A lower bound worked in full for SnO₂, (4e, 4o)

The model geometry is linear, with these bond lengths in Å: each Sn–O 1.82. H is the Coulomb Hamiltonian of 4 electrons in the 4 natural orbitals of a ¹Ag CASSCF/def2-SVP (core potential on Sn) solution, with 17 inner orbitals (6 ag, 1 b₁g, 1 b₂g, 1 b₃g, 4 b₁u, 2 b₂u, 2 b₃u) kept full.

Orbitals (D2h labels; main atomic weights):
1 (b₂g), 2 (b₃g): nonbonding π; O 2p 99%
3 (b₂u), 4 (b₃u): π*(Sn–O); Sn 5p 68%, O 2p 19%, non-valence 13%

With E_pq = Σ_σ a†_pσ a_qσ, and leaving out the constant energy of the nuclei and inner orbitals, H = Σ h_pq E_pq + ½ Σ (pq|rs)(E_pq E_rs − δ_qr E_ps). The integrals below, rounded to whole millihartrees (mEh), define this finite model, whose lower bounds say nothing about the continuum. Those not related to them by permutation symmetry are zero.
h₁₁ = −1689, h₂₂ = −1689, h₃₃ = −984, h₄₄ = −984
(11|11) = 441, (22|22) = 441, (33|33) = 338, (44|44) = 338, (11|22) = 406, (11|33) = 335, (11|44) = 356, (22|33) = 356, (22|44) = 335, (33|44) = 313
(12|12) = 18, (13|13) = 8, (14|14) = 101, (23|23) = 101, (24|24) = 8, (34|34) = 13
(12|34) = 10, (13|24) = 8, (14|23) = 86

Enclose its lowest singlet energy E by a trial state and a certificate short enough to check.

Energy bounds are rounded outwards (lower ones down, upper ones up), and floors on eigenvalues and the certificate's constant are rounded down. Gaps come from the printed energies.

The determinant Φ with occupations |2200⟩ has E₀ = 2h₁₁ + 2h₂₂ + (11|11) + (22|22) + 4(11|22) − 2(12|12) = −4286. These orthogonal functions have its spin:
E₃₂E₄₁Φ, with squared norm 4 and coupling to Φ −2(13|24) + 4(14|23) = 328
E₃₂²Φ/2, with coupling to Φ (23|23) = 101, lies −2h₂₂ + 2h₃₃ − (22|22) + (33|33) − 4(11|22) + 4(11|33) + 2(12|12) − 2(13|13) = 1043 above it
E₄₁²Φ/2, with coupling to Φ (14|14) = 101
On Φ and these, H − E₀ has the lower triangle [0; 328, 4878; 101, 324, 1043; 101, 324, 0, 1043]. The coefficients 1, −0.06, −0.08, −0.08 give E ≤ −4286 − 34.548/1.0272 ≤ −4319.63. Full CI, which is numerically exact, gives E ≤ −4320.637, so the correlation energy E₀ − E is 34.637 mEh.

On 4 electrons, H is a sum over pairs of K = (h + h′)/3 + v, where h and h′ act on the pair's two electrons and v is their repulsion. A singlet has on average 3 singlet and 3 triplet pairs. Each costs at least K's lowest eigenvalue for its spin (the D condition). The normalized pair 11 has 2×(−1689)/3 + 441 = −685.0, and 12 has (−1689 − 1689)/3 + 406 ± 18. Here are K's blocks, as rounded lower triangles, each with a floor on its eigenvalues that was proved by exact elimination.
Singlet 11, 22, 33, 44: [−685.0; 18.0, −685.0; 8.0, 101.0, −318.0; 101.0, 8.0, 13.0, −318.0] ≥ −725.0
Singlet 12, 34: [−702.0; 94.0, −330.0] ≥ −724.5
Singlet 13, 24: [−548.0; 96.0, −548.0] ≥ −644.0
Singlet 14, 23: [−434.0; 18.0, −434.0] ≥ −452.0
Triplet 12, 34: [−738.0; −78.0, −356.0] ≥ −753.4
Triplet 13, 24: [−564.0; −76.0, −564.0] ≥ −640.0
Triplet 14, 23: [−636.0; 2.0, −636.0] ≥ −638.0
So E ≥ −3×725.0 − 3×753.4 = −4435.2, a gap of 331% of the correlation energy.

Holes give the Q condition. The full shell has the Fock elements F₁₁ = −1689 + 441 + 2×406 − 18 + 2×335 − 8 + 2×356 − 101 = 819, F₂₂ = −1689 + 441 + 2×406 − 18 + 2×356 − 101 + 2×335 − 8 = 819, F₃₃ = −984 + 338 + 2×335 − 8 + 2×356 − 101 + 2×313 − 13 = 1240 and F₄₄ = −984 + 338 + 2×356 − 101 + 2×335 − 8 + 2×313 − 13 = 1240, and the energy tr(h + F) = −1228. Its 4 holes have −F for h and the same repulsion, and form 3 singlet and 3 triplet pairs.
Singlet 11, 22, 33, 44: [−105.0; 18.0, −105.0; 8.0, 101.0, −488.7; 101.0, 8.0, 13.0, −488.7] ≥ −523.4
Singlet 12, 34: [−122.0; 94.0, −500.7] ≥ −522.8
Singlet 13, 24: [−343.3; 96.0, −343.3] ≥ −439.4
Singlet 14, 23: [−229.3; 18.0, −229.3] ≥ −247.4
Triplet 12, 34: [−158.0; −78.0, −526.7] ≥ −542.6
Triplet 13, 24: [−359.3; −76.0, −359.3] ≥ −435.4
Triplet 14, 23: [−431.3; 2.0, −431.3] ≥ −433.4
So E ≥ −1228 − 3×523.4 − 3×542.6 = −4426.0, a gap of 304%.

Subtracting squares first does better. Let γ_pq = ⟨E_pq⟩ and Γ_pq,rs = Σ_στ ⟨a†_pσ a†_qτ a_sτ a_rσ⟩ = Γ_qp,sr = Γ_rs,pq in a real state, so that ⟨H⟩ = Σ h_pq γ_pq + ½ Σ (pr|qs) Γ_pq,rs. ‖B‖² is ⟨B†B⟩ summed over any spin components, P†_pq = a†_p↑a†_q↓ + a†_q↑a†_p↓ (one term if p = q), and σ_pq = a†_p σ a_q with Pauli's matrices.
s₁ = ‖E₁₄ + E₂₃ + 0.19E₃₂ + 0.19E₄₁‖² = 0.0361γ₁₁ + 0.0361γ₂₂ + γ₃₃ + γ₄₄ + 1.0361Γ₁₄,₄₁ + 1.0361Γ₂₃,₃₂ + 0.38Γ₁₁,₄₄ + 0.76Γ₁₂,₄₃ + 2.0722Γ₁₃,₄₂ + 0.38Γ₂₂,₃₃
s₂ = ‖P†₁₁ + P†₂₂ + 0.09P†₃₃ + 0.09P†₄₄‖² = 2.0162 − γ₁₁ − γ₂₂ − 0.0081γ₃₃ − 0.0081γ₄₄ + 0.5Γ₁₁,₁₁ + 0.5Γ₂₂,₂₂ + 0.00405Γ₃₃,₃₃ + 0.00405Γ₄₄,₄₄ + Γ₁₁,₂₂ + 0.09Γ₁₁,₃₃ + 0.09Γ₁₁,₄₄ + 0.09Γ₂₂,₃₃ + 0.09Γ₂₂,₄₄ + 0.0081Γ₃₃,₄₄
s₃ = ‖E₁₂ + E₂₁ + 0.94E₃₄ + 0.94E₄₃‖² = γ₁₁ + γ₂₂ + 0.8836γ₃₃ + 0.8836γ₄₄ + 2Γ₁₂,₂₁ + 1.7672Γ₃₄,₄₃ + 2Γ₁₁,₂₂ + 3.76Γ₁₃,₂₄ + 3.76Γ₁₄,₂₃ + 1.7672Γ₃₃,₄₄
s₄ = ‖E₁₄ − E₂₃ + 0.04E₃₂ − 0.04E₄₁‖² = 0.0016γ₁₁ + 0.0016γ₂₂ + γ₃₃ + γ₄₄ + 1.0016Γ₁₄,₄₁ + 1.0016Γ₂₃,₃₂ − 0.08Γ₁₁,₄₄ + 0.16Γ₁₂,₄₃ − 2.0032Γ₁₃,₄₂ − 0.08Γ₂₂,₃₃
s₅ = ‖E₁₃ + E₂₄ − 0.03E₃₁ − 0.03E₄₂‖² = 0.0009γ₁₁ + 0.0009γ₂₂ + γ₃₃ + γ₄₄ + 1.0009Γ₁₃,₃₁ + 1.0009Γ₂₄,₄₂ − 0.06Γ₁₁,₃₃ − 0.12Γ₁₂,₃₄ + 2.0018Γ₁₄,₃₂ − 0.06Γ₂₂,₄₄
s₆ = ‖σ₁₄ + σ₂₃ − 0.09σ₃₂ − 0.09σ₄₁‖² = 0.0243γ₁₁ + 0.0243γ₂₂ + 3γ₃₃ + 3γ₄₄ − 2.0162Γ₁₄,₁₄ − 1.0081Γ₁₄,₄₁ − 2.0162Γ₂₃,₂₃ − 1.0081Γ₂₃,₃₂ + 0.54Γ₁₁,₄₄ + 0.72Γ₁₂,₃₄ + 0.36Γ₁₂,₄₃ − 4.0324Γ₁₃,₂₄ − 2.0162Γ₁₃,₄₂ + 0.54Γ₂₂,₃₃
s₇ = ‖E₁₂ − E₂₁ + 0.93E₄₃ − 0.93E₃₄‖² = γ₁₁ + γ₂₂ + 0.8649γ₃₃ + 0.8649γ₄₄ + 2Γ₁₂,₂₁ + 1.7298Γ₃₄,₄₃ − 2Γ₁₁,₂₂ + 3.72Γ₁₃,₂₄ − 3.72Γ₁₄,₂₃ − 1.7298Γ₃₃,₄₄
s₈ = ‖P†₂₂ − P†₁₁ + 0.07P†₃₃ − 0.07P†₄₄‖² = 2.0098 − γ₁₁ − γ₂₂ − 0.0049γ₃₃ − 0.0049γ₄₄ + 0.5Γ₁₁,₁₁ + 0.5Γ₂₂,₂₂ + 0.00245Γ₃₃,₃₃ + 0.00245Γ₄₄,₄₄ − Γ₁₁,₂₂ − 0.07Γ₁₁,₃₃ + 0.07Γ₁₁,₄₄ + 0.07Γ₂₂,₃₃ − 0.07Γ₂₂,₄₄ − 0.0049Γ₃₃,₄₄

In ⟨H⟩ − 184.9s₁ − 78.9s₂ − 6s₃ − 74.7s₄ − 65s₅ − 29.7s₆ − 31s₇ − 11s₈, these coefficients change:
constant: −2.0162×78.9 − 2.0098×11 ≥ −181.19
γ₁₁: −1689 − 0.0361×184.9 + 78.9 − 6 − 0.0016×74.7 − 0.0009×65 − 0.0243×29.7 − 31 + 11 ≈ −1643.67
γ₂₂: −1689 − 0.0361×184.9 + 78.9 − 6 − 0.0016×74.7 − 0.0009×65 − 0.0243×29.7 − 31 + 11 ≈ −1643.67
γ₃₃: −984 − 184.9 + 0.0081×78.9 − 0.8836×6 − 74.7 − 65 − 3×29.7 − 0.8649×31 + 0.0049×11 ≈ −1429.12
γ₄₄: −984 − 184.9 + 0.0081×78.9 − 0.8836×6 − 74.7 − 65 − 3×29.7 − 0.8649×31 + 0.0049×11 ≈ −1429.12
Γ₁₁,₁₁: 220.5 − 0.5×78.9 − 0.5×11 = 175.55
Γ₁₂,₂₁: 18 − 2×6 − 2×31 = −56
Γ₁₃,₃₁: 8 − 1.0009×65 ≈ −57.06
Γ₁₄,₁₄: 356 + 2.0162×29.7 ≈ 415.88
Γ₁₄,₄₁: 101 − 1.0361×184.9 − 1.0016×74.7 + 1.0081×29.7 ≈ −135.45
Γ₂₂,₂₂: 220.5 − 0.5×78.9 − 0.5×11 = 175.55
Γ₂₃,₂₃: 356 + 2.0162×29.7 ≈ 415.88
Γ₂₃,₃₂: 101 − 1.0361×184.9 − 1.0016×74.7 + 1.0081×29.7 ≈ −135.45
Γ₂₄,₄₂: 8 − 1.0009×65 ≈ −57.06
Γ₃₃,₃₃: 169 − 0.00405×78.9 − 0.00245×11 ≈ 168.65
Γ₃₄,₄₃: 13 − 1.7672×6 − 1.7298×31 ≈ −51.23
Γ₄₄,₄₄: 169 − 0.00405×78.9 − 0.00245×11 ≈ 168.65
Γ₁₁,₂₂: 18 − 78.9 − 2×6 + 2×31 + 11 = 0.1
Γ₁₁,₃₃: 8 − 0.09×78.9 + 0.06×65 + 0.07×11 ≈ 5.57
Γ₁₁,₄₄: 101 − 0.38×184.9 − 0.09×78.9 + 0.08×74.7 − 0.54×29.7 − 0.07×11 ≈ 12.81
Γ₁₂,₃₄: 16 + 0.12×65 − 0.72×29.7 ≈ 2.42
Γ₁₂,₄₃: 172 − 0.76×184.9 − 0.16×74.7 − 0.36×29.7 ≈ 8.83
Γ₁₃,₂₄: 20 − 3.76×6 + 4.0324×29.7 − 3.72×31 ≈ 1.88
Γ₁₃,₄₂: 172 − 2.0722×184.9 + 2.0032×74.7 + 2.0162×29.7 ≈ −1.63
Γ₁₄,₂₃: 20 − 3.76×6 + 3.72×31 = 112.76
Γ₁₄,₃₂: 16 − 2.0018×65 ≈ −114.12
Γ₂₂,₃₃: 101 − 0.38×184.9 − 0.09×78.9 + 0.08×74.7 − 0.54×29.7 − 0.07×11 ≈ 12.81
Γ₂₂,₄₄: 8 − 0.09×78.9 + 0.06×65 + 0.07×11 ≈ 5.57
Γ₃₃,₄₄: 13 − 0.0081×78.9 − 1.7672×6 + 1.7298×31 + 0.0049×11 ≈ 55.44
Sharing each, unrounded, among its equal moments gives new integrals, and a new K.
Singlet 11, 22, 33, 44: [−744.68; 0.10, −744.68; 5.57, 12.81, −615.44; 12.81, 5.57, 55.44, −615.44] ≥ −746.40
Singlet 12, 34: [−745.78; 5.62, −690.97] ≥ −746.36
Singlet 13, 24: [−746.32; 0.13, −746.32] ≥ −746.45
Singlet 14, 23: [−743.84; −0.68, −743.84] ≥ −744.52
Triplet 12, 34: [−633.78; −3.21, −588.52] ≥ −634.01
Triplet 13, 24: [−632.21; 1.76, −632.21] ≥ −633.97
Triplet 14, 23: [−472.93; 113.44, −472.93] ≥ −586.37
So E ≥ −181.19 − 3×746.45 − 3×634.01 = −4322.57, a gap of 5.6%, and with the short trial state −4322.57 ≤ E ≤ −4319.63.

What each square buys, with the weights optimized afresh each time:
square | E ≥ with those up to it | E ≥ with all but it
s₁ | −4356.6 | −4406.4
s₂ | −4324.4 | −4353.3
s₃ | −4323.6 | −4322.8
s₄ | −4323.5 | −4323.5
s₅ | −4323.5 | −4323.3
s₆ | −4323.0 | −4323.1
s₇ | −4321.6 | −4323.0
s₈ | −4321.4 | −4321.6

A semidefinite program over all squares of aa, a†a† and a†a (DQG) certifies −4321.176 (a gap of 1.6%, in 0.04 s). Adding T1 and T2′, the sums of two squares of cubic operators whose three-electron terms cancel, gives −4320.751 (a gap of 0.33%, in 0.08 s).